Sharing the field among bonds: the XYZ model in a field on an infinite stub chain

Each site has a spin ½ with Pauli matrices X, Y, Z, and a string is a product of these. H is the sum of h over all shifts of the site numbers by multiples of 3. Enclose the ground-state energy per cell, e₀, for
  (a) h = −4X₁X₂ + Y₁Y₂ + Z₁Z₂ − 2X₁X₃ − 2X₃X₄ − 2Y₃Y₄ − 8Z₁ − 4Z₂ − 8Z₃
  (b) h = −3X₁X₂ − Y₁Y₂ − Z₁Z₂ + 4X₁X₃ + 2Z₁Z₃ + 4X₃X₄ − Y₃Y₄ − Z₃Z₄ − 2Z₁ − Z₂ − 6Z₃
  (c) h = 3X₁X₂ − 2Y₁Y₂ − Z₁Z₂ − 2X₁X₃ + Z₁Z₃ − 2X₃X₄ + Z₃Z₄ − 4Z₁ − 2Z₂ − 4Z₃

Bounds are rounded outwards (lower ones down, upper ones up). Percentages come from the rounded numbers as printed.

(a) Giving each term its own lowest eigenvalue, e₀ ≥ −32. On one bond, ZZ = q = ±1 is conserved, so YY = −qXX and the second Z is q times the first. That leaves two anticommuting strings, so xXX + yYY + zZZ with fields −b and −b′ has the lowest level qz − √((x − qy)² + (b + qb′)²), listed below for q = 1 and then −1. Each site's field may be divided among its bonds so as to raise the total. Split h, up to shifts, into the left sides of
  −4X₁X₂ + Y₁Y₂ + Z₁Z₂ − 6Z₁ − 4Z₂ ≥ min(1 − √(5² + 10²), −1 − √(3² + 2²)) = 1 − 5√5
  −2X₁X₃ − 6Z₃ ≥ min(−√(2² + 6²), −√(2² + 6²)) = −2√10
  −2X₃X₄ − 2Y₃Y₄ − 2Z₃ − 2Z₄ ≥ min(−√(0² + 4²), −√(4² + 0²)) = −4
So e₀ ≥ −3 − 5√5 − 2√10 ≥ −20.5049.

For an upper bound, take the state (unnormalized, with Z = 1 on ↑), repeated every three sites:
  5|↑↑↑⟩ + |↑↓↓⟩ on sites 3, 4 and 5, with ⟨X₃⟩ = ⟨X₄⟩ = ⟨X₃X₄⟩ = ⟨Y₃Y₄⟩ = 0, ⟨Z₃⟩ = ⟨Z₄Z₅⟩ = 1, ⟨Z₄⟩ = ⟨Z₅⟩ = 12/13, ⟨X₄X₅⟩ = 5/13, ⟨Y₄Y₅⟩ = −5/13
A term's mean is the product of its parts' means in the blocks. This gives ⟨h⟩ = −4·(5/13) − 5/13 + 1 − 8·(12/13) − 4·(12/13) − 8 = −20.

Hence −20.5049 ≤ e₀ ≤ −20, a gap of 2.5% of the trial energy's depth below the spectrum's mean (at 0). A ring of 12 sites gives −20.172 (uncertified).

(b) Term by term, e₀ ≥ −26. Split h, up to shifts, into the left sides of
  −3X₁X₂ − Y₁Y₂ − Z₁Z₂ − Z₂ ≥ min(−1 − √(2² + 1²), 1 − √(4² + 1²)) = −1 − √5
  4X₁X₃ + 2Z₁Z₃ − (7/2)Z₁ − (7/2)Z₃ ≥ min(2 − √(4² + 7²), −2 − √(4² + 0²)) = 2 − √65
  4X₃X₄ − Y₃Y₄ − Z₃Z₄ − (5/2)Z₃ + (3/2)Z₄ ≥ min(−1 − √(5² + 1²), 1 − √(3² + 4²)) = −1 − √26
So e₀ ≥ −√5 − √26 − √65 ≥ −15.3974.

For an upper bound, take the state, repeated every three sites:
  7|↑↑↑⟩ + 4|↑↑↓⟩ + 5|↑↓↑⟩ + 3|↑↓↓⟩ − 3|↓↑↑⟩ − 2|↓↑↓⟩ − 3|↓↓↑⟩ − 2|↓↓↓⟩ on sites 3, 4 and 5, with ⟨X₃⟩ = ⟨X₃X₄⟩ = −4/5, ⟨Z₃⟩ = 73/125, ⟨X₄⟩ = 24/25, ⟨Z₄⟩ = ⟨Z₃Z₄⟩ = 31/125, ⟨Z₅⟩ = 59/125, ⟨Y₃Y₄⟩ = 16/125, ⟨X₄X₅⟩ = 106/125, ⟨Y₄Y₅⟩ = −2/125, ⟨Z₄Z₅⟩ = 17/125
This gives ⟨h⟩ = −3·(106/125) + 2/125 − 17/125 + 4·(24/25)·(−4/5) + 2·(31/125)·(73/125) + 4·(−4/5) − 16/125 − 31/125 − 2·(31/125) − 59/125 − 6·(73/125) ≤ −13.4943.

Hence −15.3974 ≤ e₀ ≤ −13.4943, a gap of 14% of the trial energy's depth below the spectrum's mean (at 0). A ring of 12 sites gives −13.592.

(c) Term by term, e₀ ≥ −22. Split h, up to shifts, into the left sides of
  3X₁X₂ − 2Y₁Y₂ − Z₁Z₂ − Z₁ − 2Z₂ ≥ min(−1 − √(5² + 3²), 1 − √(1² + 1²)) = −1 − √34
  −2X₁X₃ + Z₁Z₃ − (3/2)Z₁ − 2Z₃ ≥ min(1 − √(2² + (7/2)²), −1 − √(2² + (1/2)²)) = −1 − √17/2
  −2X₃X₄ + Z₃Z₄ − 2Z₃ − (3/2)Z₄ ≥ −1 − √17/2
So e₀ ≥ −3 − √17 − √34 ≥ −12.9541.

For an upper bound, start from the uniform mixture with X₁X₂ = −1, Y₁Y₂ = Z₃ = 1, repeated every three sites. With c = cos θ and s = sin θ, U = exp(iθG/2) has U†PU = cP + i·sPG if P anticommutes with G. Apply U, with all its repeats, in turn for
  G = X₁Y₂, c₁ = 4/5, s₁ = −3/5
  G = X₁Y₃, c₂ = 24/25, s₂ = −7/25
  G = Y₃X₄, c₃ = 24/25, s₃ = −7/25
Only products of the fixed strings have nonzero means in the starting state, so ⟨X₁X₂⟩ = −c₁ = −4/5, ⟨Y₁Y₂⟩ = c₁c₂c₃ = 2304/3125, ⟨Z₁Z₂⟩ = ⟨Z₃⟩ = c₂c₃ = 576/625, ⟨X₁X₃⟩ = −s₂c₃ = 168/625, ⟨Z₁Z₃⟩ = −s₁c₃² = 1728/3125, ⟨X₃X₄⟩ = −c₂s₃ = 168/625, ⟨Z₃Z₄⟩ = −s₁c₂² = 1728/3125, ⟨Z₁⟩ = −s₁c₂c₃ = 1728/3125, ⟨Z₂⟩ = −s₁ = 3/5. This gives ⟨h⟩ = 3·(−4/5) − 2·(2304/3125) − 576/625 − 2·(168/625) + 1728/3125 − 2·(168/625) + 1728/3125 − 4·(1728/3125) − 2·(3/5) − 4·(576/625) ≤ −11.8636.

Hence −12.9541 ≤ e₀ ≤ −11.8636, a gap of 9.2% of the trial energy's depth below the spectrum's mean (at 0). A ring of 12 sites gives −11.948.